Free energy of the three-state Potts antiferromagnet in a field on the cubic lattice with axial second neighbours

The infinite cubic lattice with axial second neighbours has a site at each integer (x,y,z). Bonds join sites that differ by (1,0,0), (0,1,0), (0,0,1) or (2,0,0). Each site has a colour a, b or c. δᵢⱼ is 1 for equal colours, uᵢ is 1 for colour a, and both are otherwise 0. The Boltzmann weight has a factor (2/3)^δᵢⱼ for each bond and (3/2)^uᵢ for each site. Z sums these weights on a box of N sites with free boundaries. Bound p = lim (ln Z)/N, which is −βf per site.

Bounds are rounded outwards (lower ones down, upper ones up). Gaps and percentages come from the printed numbers.

Give the states a, b, c independent probabilities (5/13, 4/13, 4/13) on every site. By Gibbs–Bogoliubov, p is at least any state's entropy plus its mean log weight, here 1.0928 + (228/169) ln(2/3) + (5/13) ln(3/2), so p ≥ 0.7017.

Order the sites by z, then y, then x, and write the weight as a product of one factor W per site, which depends on that site and on a few earlier ones, its shield. Summing over the last site turns its W into a number R(shield), and so on backwards, so each site multiplies Z by between min R and max R. Moving a positive factor from some sites in one W to their translates in another leaves p unchanged, and can make R more even. Site 0 is the origin, and its shield is the first k of 1, 2, … = (−1,0,0), (−2,0,0), (0,−1,0), (0,0,−1), (2,−1,0), (1,−1,0), (2,0,−1), (1,0,−1), (0,1,−1). Shield states are listed up to exchanging b and c.

With nothing moved, only the sites that interact with site 0 matter.
W = (2/3)^(−u₀ + δ₀₁ + δ₀₂ + δ₀₃ + δ₀₄). The 41 sums run from R(aabc) = 3×2/3 = 2 to R(bbbb) = 3/2 + 16/81 + 1 = 437/162.
Hence 2 ≤ e^p ≤ 437/162, and 0.693 ≤ p ≤ 0.993.

At k = 4, move factors from 1,2 to 0,1; 2 to 0; 3 to 0 and 4 to 0.
W = (2/3)^(−u₀ + δ₀₁ + δ₀₂ + δ₀₃ + δ₀₄) · (13/12)^(δ₀₁ − δ₁₂) · (16/17)^(u₀ − u₂) · (34/35)^(2u₀ − u₃ − u₄). The 41 sums run from R(bbac) = 0.844 + 0.458 + 0.633 = 1.935 to R(baaa) = 0.4444 + 0.8132 + 1.1259 ≈ 2.384.
Hence, rounding outwards, 1.934 ≤ e^p ≤ 2.384, and 0.659 ≤ p ≤ 0.869.

Next, arbitrary moved factors are optimized for each side separately, the lower one by a local search. The upper bound is then the Markov entropy decomposition, which replaces the entropy per site by that of a site given its shield. Gaps are relative to Δ = p − 0.6931, the gain over uniformly random states, which is 0.0764 at the midpoint of the best bounds.
k | shield states | p ≥ | p ≤ | gap/Δ | time
4 | 41 | 0.718 | 0.850 | 173% | 0.1 s
5 | 122 | 0.718 | 0.840 | 160% | 0.1 s
6 | 365 | 0.725 | 0.816 | 119% | 0.2 s
7 | 1,094 | 0.730 | 0.811 | 106% | 0.7 s
8 | 3,281 | 0.743 | 0.810 | 88% | 1 s
9 | 9,842 | 0.753 | 0.786 | 43% | 6 s

Adding (0,1,−1) at k = 9 divides the gap by 2.0, while adding (2,−1,0) at k = 5 removes 7.6% of it. The Bethe approximation, 0.7712, is not excluded by the bounds. At k = 6, the upper bound is 0.993 with nothing moved, 0.931 with one-site factors, 0.823 with pairs, 0.817 with triples and 0.816 with four-site factors, as with all factors.

The local distribution that attains the k = 9 upper bound has, uncertified, ⟨δᵢⱼ⟩ = 0.227 and ⟨uᵢ⟩ = 0.376, against 0.337 and 0.385 in the product state. With the weight (3/2)^(uᵢ) changed to w^(uᵢ), w = 1 gives p ≤ 0.642 and w = 9/4 gives p ≤ 0.947. As p is convex in ln w, with slope ⟨uᵢ⟩, chords to p ≥ 0.753 prove 0.27 ≤ ⟨uᵢ⟩ ≤ 0.48, averaged over sites.